Local energies of the spin-(½, 1) XX sawtooth chain

Each cell n ∈ ℤ has spins aₙ and bₙ of lengths ½ and 1 (ħ = 1), and

H = Σₙ [aˣₙbˣₙ + aʸₙbʸₙ + bˣₙaˣₙ₊₁ + bʸₙaʸₙ₊₁ + 0.25 (aˣₙaˣₙ₊₁ + aʸₙaʸₙ₊₁)].

Bound the ground-state energy per cell, e, by Barta's inequality with Jastrow functions.

Bounds are rounded outwards (lower ones down, upper ones up), but a fraction's decimal after ≈ is rounded to the nearest. Gaps come from the printed bounds.

No pattern of turns by π about z, repeating every one or two cells, makes all off-diagonal elements negative. So replace each by minus its size, which gives an energy e′ ≤ e. The gaps below include e − e′. The ground state is then nonnegative, so for any ψ > 0, e′ is an average of the local energy Hψ/ψ per cell over configurations, and at least its minimum. For spins of length s and z component m, put ψ = φ Π √binomial(2s, s + m). A step from m to m ± 1 then contributes s ∓ m in place of a square root. A pattern lists the sites in the order a₁, b₁, a₂, … and repeats. In patterns, +, 0 and − are m = 1, 0 and −1.

For φ = 1 the local energy is 0 on ↑+, −1 on ↑0, −2 on ↑−, −0.5 on ↑+↑0, −1.125 on ↑+↓+ and −1.5 on ↑0↑−, and a search of all patterns finds nothing lower than −2.

For φ = Πₙ u^((bᶻₙ)²), lowering aᶻₙ and raising bᶻₙ multiplies φ by u^(2bᶻₙ + 1); lowering bᶻₙ and raising aᶻₙ₊₁, by u^(−2bᶻₙ + 1); lowering aᶻₙ and raising aᶻₙ₊₁, by 1 (with the values before the move).

pattern | local energy | at u = 4/3
↑+ | 0 | 0.0000
↑0 | −u | −1.3333
↑− | −2u⁻¹ | −1.5000
↑+↑0 | −0.5u | −0.6667
↑0↑− | −u⁻¹ − 0.5u | −1.4167
↑0↓0 | −0.125 − u | −1.4583

Each piece of the local energy depends on at most three consecutive spins, so a configuration is a path through overlapping words, and the lowest is a cycle. The table shows a few, including the lowest from a search of them all, the pattern ↑−, so e ≥ −1.5.

For φ = Πₙ u^(2 (aᶻₙbᶻₙ + bᶻₙaᶻₙ₊₁)), lowering aᶻₙ and raising bᶻₙ multiplies φ by u^(−2bᶻₙ₋₁ − 2bᶻₙ + 2aᶻₙ₊₁ − 1); lowering bᶻₙ and raising aᶻₙ₊₁, by u^(−2aᶻₙ + 2bᶻₙ + 2bᶻₙ₊₁ − 1); lowering aᶻₙ and raising aᶻₙ₊₁, by u^(−2bᶻₙ₋₁ + 2bᶻₙ₊₁).

pattern | local energy | at u = 9/10
↑+ | 0 | 0.0000
↑0 | −1 | −1.0000
↑− | −2u⁴ | −1.3122
↑+↑0 | −0.5u⁻² | −0.6173
↑+↓− | −0.125 − u⁻² | −1.3596
↑0↓+↓0↑− | −0.5 − u² − 0.0625u⁴ | −1.3510

With words of five spins, the search finds no cycle below the pattern ↑+↓−, so e ≥ −881/648 ≈ −1.3596.

For φ = Πₙ u^(2 (aᶻₙbᶻₙ + bᶻₙaᶻₙ₊₁)) v^(2 aᶻₙaᶻₙ₊₁), lowering aᶻₙ and raising bᶻₙ multiplies φ by u^(−2bᶻₙ₋₁ − 2bᶻₙ + 2aᶻₙ₊₁ − 1) v^(−2aᶻₙ₋₁ − 2aᶻₙ₊₁); lowering bᶻₙ and raising aᶻₙ₊₁, by u^(−2aᶻₙ + 2bᶻₙ + 2bᶻₙ₊₁ − 1) v^(2aᶻₙ + 2aᶻₙ₊₂); lowering aᶻₙ and raising aᶻₙ₊₁, by u^(−2bᶻₙ₋₁ + 2bᶻₙ₊₁) v^(−2aᶻₙ₋₁ + 2aᶻₙ₊₂).

pattern | local energy | at u = 11/13, v = 11/12
↑+ | 0 | 0.0000
↑0 | −v⁻² | −1.1901
↑− | −2u⁴v⁻² | −1.2201
↑+↑0 | −0.5u⁻²v⁻² | −0.8311
↑+↓− | −u⁻²v² − 0.125v² | −1.2786
↑0↑− | −1.5u²v⁻² | −1.2781

With words of seven spins, the search finds no cycle below the pattern ↑+↓−, so e ≥ −491/384 ≈ −1.2786.

A matrix-product state of bond dimension 32 gives e ≤ −1.105. Each row below optimizes one factor for every product of z components of its type and of even degree. Distances count places in the order above. The factors printed above were simplified, so a row of the same type can do better. A gap is the distance to −1.105 as a fraction of |e| ≈ 1.105.

products | factors | e ≥ | gap | some lowest patterns | time
one site | 1 | −1.479 | 34% | ↓+, ↑0↓0 | 0.01 s
pairs, distance ≤ 1 | 3 | −1.355 | 23% | ↑+↓−, ↑0↓0, ↑−↓+ | 0.01 s
pairs, distance ≤ 2 | 5 | −1.278 | 16% | ↑+↓−, ↑0↓0, ↑−↓+ | 0.02 s
pairs, distance ≤ 3 | 7 | −1.261 | 14% | ↑0↓0, ↑0↑0↓0↓0, ↑0↓+↓0↑− | 0.04 s
pairs, distance ≤ 4 | 9 | −1.249 | 13% | ↑0↓0, ↑+↑0↓−↓0, ↑0↓+↓0↑− | 0.3 s
degree ≤ 4, distance ≤ 2 | 9 | −1.278 | 16% | ↑+↓−, ↑0↓0, ↑−↓+ | 0.07 s
degree ≤ 4, distance ≤ 3 | 19 | −1.254 | 13% | ↑0↓0, ↑+↑+↓−↓−, ↑+↑−↓−↓+ | 0.2 s

So local energies and that state give −1.249 ≤ e ≤ −1.105. The lower bound comes from the optimized factors of the row “pairs, distance ≤ 4”, by a separate certificate that is not printed. For comparison, locally translation-invariant density matrices on seven spins give e ≥ −1.120 (1 s), a gap of 0.015, which is 9.6 times narrower than the 0.144 of local energies. Altogether, with those density matrices, −1.120 ≤ e ≤ −1.105.